Which of P, Q, G, T1 and T2 are needed: two C–C π bonds and one C–H σ bond of the molecule C=C1OC=C1C with its C1–H8 bond stretched to 1.45 Å

The molecule C₅H₆O (SMILES C=C1OC=C1C, with its heavy atoms numbered from the left), with its C1–H8 bond stretched from 1.08 to 1.45 Å. Bond lengths in Å: C1–C2 1.32; C4–C5 1.34. We keep 6 electrons in 6 localized RHF/6-31G orbitals, and freeze the other 38. Filled in the mean field: 1 = σ(C1–H8), 2 = π(C4–C5), 3 = π(C1–C2). Empty: 4 = π*(C4–C5), 5 = π*(C1–C2), 6 = σ*(C1–H8).

H = Σ h_pq E_pq + ½ Σ (pq|rs)(E_pq E_rs − δ_qr E_ps), where E_pq = a_p†a_q + b_p†b_q, and a and b annihilate up and down electrons. Our bounds are for this finite model, defined by these rounded integrals, with h_pq = h_qp, (pq|rs) = (qp|rs) = (rs|pq) and all others zero. Repulsion integrals under 3 were replaced by their mean field. All energies are in millihartree.
h11 = −2092, h22 = −1625, h33 = −1980, h44 = −1284, h55 = −1683, h66 = −1602, h16 = −210, h23 = −62, h24 = 74, h25 = 72, h34 = −54, h35 = −57, h45 = −83
(11|11) = 570, (11|22) = 151, (11|33) = 345, (11|44) = 155, (11|55) = 352, (11|66) = 561, (22|22) = 452, (22|33) = 229, (22|44) = 456, (22|55) = 246, (22|66) = 152, (33|33) = 453, (33|44) = 231, (33|55) = 463, (33|66) = 349, (44|44) = 483, (44|55) = 248, (44|66) = 155, (55|55) = 497, (55|66) = 358, (66|66) = 593
(13|13) = 16, (15|15) = 18, (16|16) = 162, (23|23) = 7, (24|24) = 135, (25|25) = 13, (34|34) = 12, (35|35) = 137, (36|36) = 12, (45|45) = 10, (56|56) = 15
(11|16) = 8, (11|23) = −9, (11|24) = −11, (11|25) = −28, (11|34) = 33, (11|35) = 89, (11|45) = 17, (22|16) = 20, (22|23) = 7, (22|24) = −8, (22|25) = 34, (22|34) = −34, (22|35) = −52, (22|45) = −13, (33|16) = 88, (33|23) = 8, (33|24) = −22, (33|25) = −36, (33|34) = 36, (44|16) = 21, (44|23) = 4, (44|24) = 4, (44|25) = 37, (44|34) = −36, (44|35) = −50, (44|45) = −13, (55|16) = 95, (55|23) = 11, (55|24) = −24, (55|25) = −38, (55|34) = 36, (55|35) = −17, (66|16) = −8, (66|23) = −9, (66|24) = −12, (66|25) = −28, (66|34) = 34, (66|35) = 92, (66|45) = 17
(13|14) = 3, (13|15) = 16, (13|36) = 12, (13|56) = 14, (14|15) = 3, (14|56) = 3, (15|36) = 13, (15|56) = 15, (16|23) = −3, (16|24) = −6, (16|25) = −10, (16|34) = 12, (16|35) = 38, (16|45) = 7, (23|24) = −21, (23|35) = −21, (23|45) = −6, (24|34) = −6, (24|45) = 24, (25|34) = −10, (34|35) = 11, (35|45) = 24, (36|56) = 13

We want the energy E of the lowest singlet to within 1. In which order should the standard conditions be added, and which make others redundant? The variational 2-RDM (two-electron reduced density matrix) lower bound, or bootstrap, is a semidefinite program. Its unknowns are the one- and two-body moments (expectation values), and it minimizes ⟨H⟩ under conditions that the true state meets. The moments that it finds, the minimizer, need not be those of any state. They can be taken real, and averaged over spin rotations and the changes of orbitals' signs that leave H unchanged. They obey the sum rules ⟨N⟩ = 6, ⟨E_pq N⟩ = 6⟨E_pq⟩ and ⟨S²⟩ = 0, with ⟨b_p†a_q S₊⟩ = 0 since S₊ = Σ a_p†b_p annihilates a singlet. The usual conditions are ⟨O†O⟩ ≥ 0 for every O that removes two electrons (the P condition), adds two (Q) or moves one (G), and each splits into a singlet and a triplet block by the spin of O. We start with Q alone. We leave aside doublet T2, which is by far the largest block. At each step we try several further conditions, and keep the cheapest that meets the target, or else the cheapest that gains at least three quarters as much as the best.

For orbital 1, say, α1 = a1†a1, β1 = b1†b1, α1′ = 1 − α1, n1 = E11, m1 = 2 − n1, S1 is its spin, and z1, s1 and d1 project on zero, single and double occupation. A configuration lists the number of electrons in each orbital. The upper bound comes from a trial state, here the lowest singlet eigenvector, at −7148.148. Its main configurations, with their weights rounded down, are 222000 89.9%, 220020 3.3%, 202200 3.1%, 022002 2.0%, 121011 0.34%, 211110 0.27%. Numbers are computed in floating point unless they are called proved. Proved bounds are rounded outwards. Unproved energies and gains can be off by 1 in their last digit, as we round them so that they add up. Working uses the printed numbers, an expectation value given without working uses the unrounded moments, and a 0 may be a small number rounded.

Step 1. Q alone gives −9063.577, which leaves a gap of 1915.429. We show a few of the moments, rounded, in units of 10⁻³. We mostly pick ones that differ a lot from the trial state's, or that a test below depends on.
moment | meaning | trial state | minimizer
d4 | π*(C4–C5) doubly occupied | 35 | −1812
d6 | σ*(C1–H8) doubly occupied | 23 | −1902
n5 | electrons in π*(C1–C2) | 81 | 1823
n4n6 | electrons in π*(C4–C5) times electrons in σ*(C1–H8) | 4 | 6149
S4·S6 | spin correlation of π*(C4–C5) and σ*(C1–H8) | 0 | −2036
E54 | an electron from π*(C4–C5) to π*(C1–C2) | 24 | 689
E61 | an electron from σ(C1–H8) to σ*(C1–H8) | −9 | −505
Against the trial state, the minimizer changes the terms of H that move no electrons by −1737.79. Among the others, it saves most on moving an electron from π*(C4–C5) to π*(C1–C2) (−207.23), then an electron from σ(C1–H8) to σ*(C1–H8) (−111.02).

To find the numbered tests, we scan thousands of simple inequalities at the minimizer, and pick a few that it breaks, favouring short ones with a large estimated gain.

(1) This tests a diagonal element of P on π*(C4–C5), with u = a4b4.
⟨u†u⟩ = ⟨α4β4⟩ = ⟨d4⟩ = −1812, which is impossible. The trial state gives 35.

(2) This tests the spins and occupations of π*(C4–C5) and σ*(C1–H8) with the G operators u = a4†a6 and v = b4†b6.
⟨u†u⟩ = ⟨α4′α6⟩ = ⟨½ n6 − ¼ n4n6 − ⅓ S4·S6⟩ = ½(−902) − ¼(6149) − ⅓(−2036) ≈ −1310, which is already impossible
⟨v†v⟩ = ⟨β4′β6⟩ = ⟨½ n6 − ¼ n4n6 − ⅓ S4·S6⟩ = ½(−902) − ¼(6149) − ⅓(−2036) ≈ −1310, which is already impossible
⟨u†v⟩ = ⟨a4†b6†b4a6⟩ = ⟨−⅔ S4·S6⟩ = −⅔(−2036) ≈ 1357
For O = u − v, ⟨O†O⟩ = −1310 + (−1310) − 2(1357) = −5334, which is impossible. The trial state gives 47.

Erdahl's T1 condition is ⟨O†O + OO†⟩ ≥ 0 for any sum O of products of three annihilators. The three-body terms cancel. T2 is like T1, but for products of a creator followed by two annihilators. Doublet or quartet limits O to that spin.
A condition's cost is its number of Lagrange multipliers: one for an equation or inequality, and r(r + 1)/2 for each spin block with r rows, which makes 2034 for P, Q and G. Its least eigenvalue is that of its matrix at the current minimizer, in the moments' units, with a row for each distinct product of operators. Its gain is the rise in the bound when we add it and solve again.
condition | cost | least eigenvalue | gain
singlet P | 231 | −1990 | 1449.596
triplet P | 120 | −500 | 980.657
singlet G | 666 | −5979 | 1897.323
triplet G | 666 | −2990 | 1521.038
doublet T1 | 2485 | −1995 | 1894.169
quartet T1 | 210 | −500 | 984.756
quartet T2 | 4095 | −2990 | 1883.170
We keep singlet P, and the gap falls to 465.833.

Step 2.
moment | meaning | trial state | minimizer
m2 | holes in π(C4–C5) | 74 | 696
m1n6 | holes in σ(C1–H8) times electrons in σ*(C1–H8) | 94 | 892
S1·S2 | spin correlation of σ(C1–H8) and π(C4–C5) | 0 | −295
E53 | an electron from π(C1–C2) to π*(C1–C2) | −11 | −62
E53n6 | an electron from π(C1–C2) to π*(C1–C2), times electrons in σ*(C1–H8) | −1 | −1100
With K = n4 + n5 + n6 electrons excited, ⟨K(K − 1)⟩/⟨K⟩ would be 1 for double excitations alone. It is 1.12 in the trial state and 2.06 in the minimizer, whose excitations come in larger bunches.

(3) This tests the amplitude for moving an electron from π(C1–C2) to π*(C1–C2) with the T2 operators u = a3†a1a6 and v = a5†a1a6, writing (u,v) for ⟨u†v + vu†⟩.
(u,u) = ⟨α1α3′α6 + α1′α3α6′⟩ = ⟨½ m1 − ¼ m1m3 − ¼ m1n6 + ¼ m3n6 − ⅓ S1·S3 + ⅓ S1·S6 − ⅓ S3·S6⟩ = ½(448) − ¼(345) − ¼(892) + ¼(458) − ⅓(−33) + ⅓(−2) − ⅓(−66) ≈ 62
(v,v) = ⟨α1α5′α6 + α1′α5α6′⟩ = ⟨½ n6 + ¼ m1n5 − ¼ m1n6 − ¼ n5n6 − ⅓ S1·S5 + ⅓ S1·S6 − ⅓ S5·S6⟩ = ½(448) + ¼(360) − ¼(892) − ¼(616) − ⅓(9) + ⅓(−2) − ⅓(−77) = −41, which is already impossible
(u,v) = ⟨a5†a3α1′ − a5†a3α6⟩ = ⟨⅙ E53m1 − ⅙ E53n6 + ⅙ E51E13 + ⅙ E63E56⟩ = ⅙(411) − ⅙(−1100) + ⅙(193) + ⅙(745) ≈ 408
For O = u − v, (O,O) = 62 + (−41) − 2(408) = −795, which is impossible. The trial state gives 3.4.

(4) This tests the amplitude for moving an electron from π(C1–C2) to π*(C1–C2) with the T1 operators u = a1a3a6, v = a1a5a6 and w = a1a4a6.
(u,u) = ⟨α1α3α6 + α1′α3′α6′⟩ = ⟨½ n6 + ¼ m1m3 − ¼ m1n6 − ¼ m3n6 + ⅓ S1·S3 + ⅓ S1·S6 + ⅓ S3·S6⟩ = ½(448) + ¼(345) − ¼(892) − ¼(458) + ⅓(−33) + ⅓(−2) + ⅓(−66) ≈ −61, which is already impossible
(v,v) = ⟨α1α5α6 + α1′α5′α6′⟩ = ⟨½ m1 − ¼ m1n5 − ¼ m1n6 + ¼ n5n6 + ⅓ S1·S5 + ⅓ S1·S6 + ⅓ S5·S6⟩ = ½(448) − ¼(360) − ¼(892) + ¼(616) + ⅓(9) + ⅓(−2) + ⅓(−77) ≈ 42
(w,w) = ⟨α1α4α6 + α1′α4′α6′⟩ = ⟨½ m1 − ¼ m1n4 − ¼ m1n6 + ¼ n4n6 + ⅓ S1·S4 + ⅓ S1·S6 + ⅓ S4·S6⟩ = ½(448) − ¼(337) − ¼(892) + ¼(742) + ⅓(27) + ⅓(−2) + ⅓(−66) ≈ 89
(u,v) = ⟨−a5†a3α1′ + a5†a3α6⟩ = ⟨−⅙ E53m1 + ⅙ E53n6 − ⅙ E51E13 − ⅙ E63E56⟩ = −⅙(411) + ⅙(−1100) − ⅙(193) − ⅙(745) ≈ −408
(u,w) = ⟨−a4†a3α1′ + a4†a3α6⟩ = ⟨−⅙ E43m1 + ⅙ E43n6 − ⅙ E41E13 − ⅙ E63E46⟩ = −⅙(246) + ⅙(430) − ⅙(361) − ⅙(−716) ≈ 90
(v,w) = ⟨−a5†a4α1′ + a5†a4α6⟩ = ⟨−⅙ E54m1 + ⅙ E54n6 − ⅙ E51E14 − ⅙ E64E56⟩ = −⅙(−321) + ⅙(−1124) − ⅙(−461) − ⅙(1453) ≈ −299
For O = 2u + 2v + w, (O,O) = 4(−61) + 4(42) + 89 + 8(−408) + 4(90) + 4(−299) = −4087, which is impossible. The trial state gives 0.4.

condition | cost | least eigenvalue | gain
triplet P | 120 | −324 | 72.066
singlet G | 666 | −1471 | 453.544
triplet G | 666 | −424 | 157.987
doublet T1 | 2485 | −602 | 460.064
quartet T1 | 210 | −479 | 386.247
quartet T2 | 4095 | −824 | 456.957
We keep quartet T1, and the gap falls to 79.586.

Step 3.
moment | meaning | trial state | minimizer
m2n4 | holes in π(C4–C5) times electrons in π*(C4–C5) | 143 | 710
S1·S2 | spin correlation of σ(C1–H8) and π(C4–C5) | 0 | −206
S4·S6 | spin correlation of π*(C4–C5) and σ*(C1–H8) | 0 | −206
E61E42 | electrons from σ(C1–H8) to σ*(C1–H8) and from π(C4–C5) to π*(C4–C5) | 15 | 1200
E61E53 | electrons from σ(C1–H8) to σ*(C1–H8) and from π(C1–C2) to π*(C1–C2) | −72 | −762
⟨K(K − 1)⟩/⟨K⟩ is 2.81, against 1.12 in the trial state.

(5) This tests a diagonal element of T1 on π(C4–C5) and π*(C4–C5), with u = a2a4b4.
(u,u) = ⟨α2α4β4 + α2′α4′β4′⟩ = ⟨½ m2 + d4 − ½ m2n4⟩ = ½(366) + 35 − ½(710) = −137, which is impossible. The trial state gives 1.2.

(6) This tests the amplitude for moving two electrons from σ(C1–H8) and π(C4–C5) to π*(C4–C5) and σ*(C1–H8) with the T2 operators u = b2†b1a6, v = b4†a6b6 and w = b4†a1b1.
(u,u) = ⟨β1β2′α6 + β1′β2α6′⟩ = ⟨½ m1 − ¼ m1m2 − ¼ m1n6 + ¼ m2n6 − ⅓ S1·S2 − ⅓ S1·S6 + ⅓ S2·S6⟩ = 1
(v,v) = ⟨β4′α6β6 + β4α6′β6′⟩ = ⟨½ n4 + d6 − ½ n4n6⟩ = −98, which is already impossible
(w,w) = ⟨α1β1β4′ + α1′β1′β4⟩ = ⟨1 − m1 − ½ n4 + z1 + ½ m1n4⟩ = 711
(u,v) = ⟨−b2†b6†b4b1⟩ = ⟨−⅙ E21E64 + ⅙ E61E24⟩ = 70
(u,w) = ⟨a6†b4†b2a1⟩ = ⟨⅙ E41E62 + ⅓ E61E42⟩ = 374
(v,w) = ⟨a6†b6†b1a1⟩ = ⟨½ E61²⟩ = −149
For O = 3u − 2v − w, (O,O) = 9(1) + 4(−98) + 711 − 12(70) − 6(374) + 4(−149) = −3352, which is impossible. The trial state gives 593.

condition | cost | least eigenvalue | gain
triplet P | 120 | −1.6 | 0.084
singlet G | 666 | −511 | 69.608
triplet G | 666 | −140 | 9.336
doublet T1 | 2485 | −262 | 74.009
quartet T2 | 4095 | −313 | 71.746
The last addition has cut the gain of triplet P from 72.066 to 0.084. We keep singlet G, and the gap falls to 9.978.

Step 4. The unit is now 10⁻⁴.
moment | meaning | trial state | minimizer
m3n6 | holes in π(C1–C2) times electrons in σ*(C1–H8) | 82 | 987
n5n6 | electrons in π*(C1–C2) times electrons in σ*(C1–H8) | 78 | 979
S1·S5 | spin correlation of σ(C1–H8) and π*(C1–C2) | 4 | 46
E61² | a pair from σ(C1–H8) to σ*(C1–H8) | −2957 | −3342
E51E63 | electrons from σ(C1–H8) to π*(C1–C2) and from π(C1–C2) to σ*(C1–H8) | −456 | −2589
Against the trial state, the minimizer changes the terms of H that move no electrons by +8.39. Among the others, it saves most on moving a pair from σ(C1–H8) to σ*(C1–H8) (−6.25), then two electrons from σ(C1–H8) and π(C1–C2) to π*(C1–C2) and σ*(C1–H8) (−5.43), then two electrons from π(C4–C5) and π(C1–C2) to π*(C4–C5) and π*(C1–C2) (−3.56).
⟨K(K − 1)⟩/⟨K⟩ is 3.15, against 1.12 in the trial state.

(7) The spin of π*(C1–C2) can couple to σ(C1–H8) only while that holds one electron, and S1·S5 is −¾ in a singlet and ¼ in a triplet. So S1·S5 ≤ ¼ s1.
⟨¼ s1 − S1·S5⟩ = ¼(13) − 46 ≈ −43, which is impossible. The trial state gives 6.5.

(8) This tests the amplitude for moving a pair from σ(C1–H8) to σ*(C1–H8) with the G operators u = b1†a6, v = b6†a1 and w = b5†a3.
⟨u†u⟩ = ⟨β1′α6⟩ = ⟨¼ m1n6 + ⅓ S1·S6⟩ = 288
⟨v†v⟩ = ⟨α1β6′⟩ = ⟨1 − ½ m1 − ½ n6 + ¼ m1n6 + ⅓ S1·S6⟩ = 9692
⟨w†w⟩ = ⟨α3β5′⟩ = ⟨1 − ½ m3 − ½ n5 + ¼ m3n5 + ⅓ S3·S5⟩ = 9556
⟨u†v⟩ = ⟨−a6†b6†b1a1⟩ = ⟨−½ E61²⟩ = 1671
⟨u†w⟩ = ⟨−a6†b5†b1a3⟩ = ⟨−⅓ E51E63 − ⅙ E61E53⟩ = 981
⟨v†w⟩ = ⟨−a3†b6†b5a1⟩ = ⟨−⅓ E31E65 − ⅙ E61E35⟩ = 42
For O = 14u − 2v − w, ⟨O†O⟩ = 196(288) + 4(9692) + 9556 − 56(1671) − 28(981) + 4(42) = −16104, which is impossible. The trial state gives 4014.

condition | cost | least eigenvalue | gain
triplet P | 120 | 0 | 0.000
triplet G | 666 | −538 | 6.241
doublet T1 | 2485 | −351 | 8.835
quartet T2 | 4095 | −503 | 8.655
We keep doublet T1, and the gap falls to 1.143.

Step 5.
moment | meaning | trial state | minimizer
m1n4 | holes in σ(C1–H8) times electrons in π*(C4–C5) | 42 | 356
m2n6 | holes in π(C4–C5) times electrons in σ*(C1–H8) | 39 | 350
n4n6 | electrons in π*(C4–C5) times electrons in σ*(C1–H8) | 42 | 353
E61² | a pair from σ(C1–H8) to σ*(C1–H8) | −2957 | −3003
E51E63 | electrons from σ(C1–H8) to π*(C1–C2) and from π(C1–C2) to σ*(C1–H8) | −456 | −875
⟨K(K − 1)⟩/⟨K⟩ is 1.67, against 1.12 in the trial state.

condition | cost | least eigenvalue | gain
triplet P | 120 | 3.9 | 0.000
triplet G | 666 | −72 | 0.591
quartet T2 | 4095 | −6.2 | 0.147
We keep triplet G, and the gap falls to 0.552.

That meets the target. Have later blocks made earlier ones redundant? We try without each, as long as one of P, Q and G stays whole to keep the moments bounded.
without | cost saved | gap
singlet Q | 231 | 0.629
triplet Q | 120 | 0.552
singlet P | 231 | 0.668
quartet T1 | 210 | 0.597
singlet G | 666 | 4.262
doublet T1 | 2485 | 3.737
triplet G | 666 | 1.143
We drop singlet Q, the most costly that the target can spare.

without | cost saved | gap
triplet Q | 120 | 0.629
singlet P | 231 | 1.052
quartet T1 | 210 | 0.689
doublet T1 | 2485 | 5.547
We drop quartet T1.

without | cost saved | gap
triplet Q | 120 | 0.689
singlet P | 231 | 1.118
doublet T1 | 2485 | 5.731
We drop triplet Q.

without | cost saved | gap
singlet P | 231 | 1.178
doublet T1 | 2485 | 6.019
The target needs each of these.

T2′ extends T2 by letting each of its two squares add its own single annihilators, on any of the same orbitals, to O.
We are left with singlet P, singlet G, doublet T1 and triplet G, which cost 4048 and leave 0.689. For comparison, P, Q and G leave 3.822, and all nine blocks leave 0.467. Adding all of T2′ to those, at a cost of 30201, would leave 0.082.

For the conditions that we kept, the Lagrange multipliers write H as a constant plus terms with nonnegative expectation values (a sum-of-squares certificate, too long to print). Rounding them and the trial state, checking in exact arithmetic and rounding the result outwards proves −7148.837 ≤ E ≤ −7148.147.
Evaluating the certificate in the trial state shows where the remaining gap is, rounded so as to add up: 0.042 in singlet P, 0.272 in singlet G, 0.238 in doublet T1 and 0.137 in triplet G.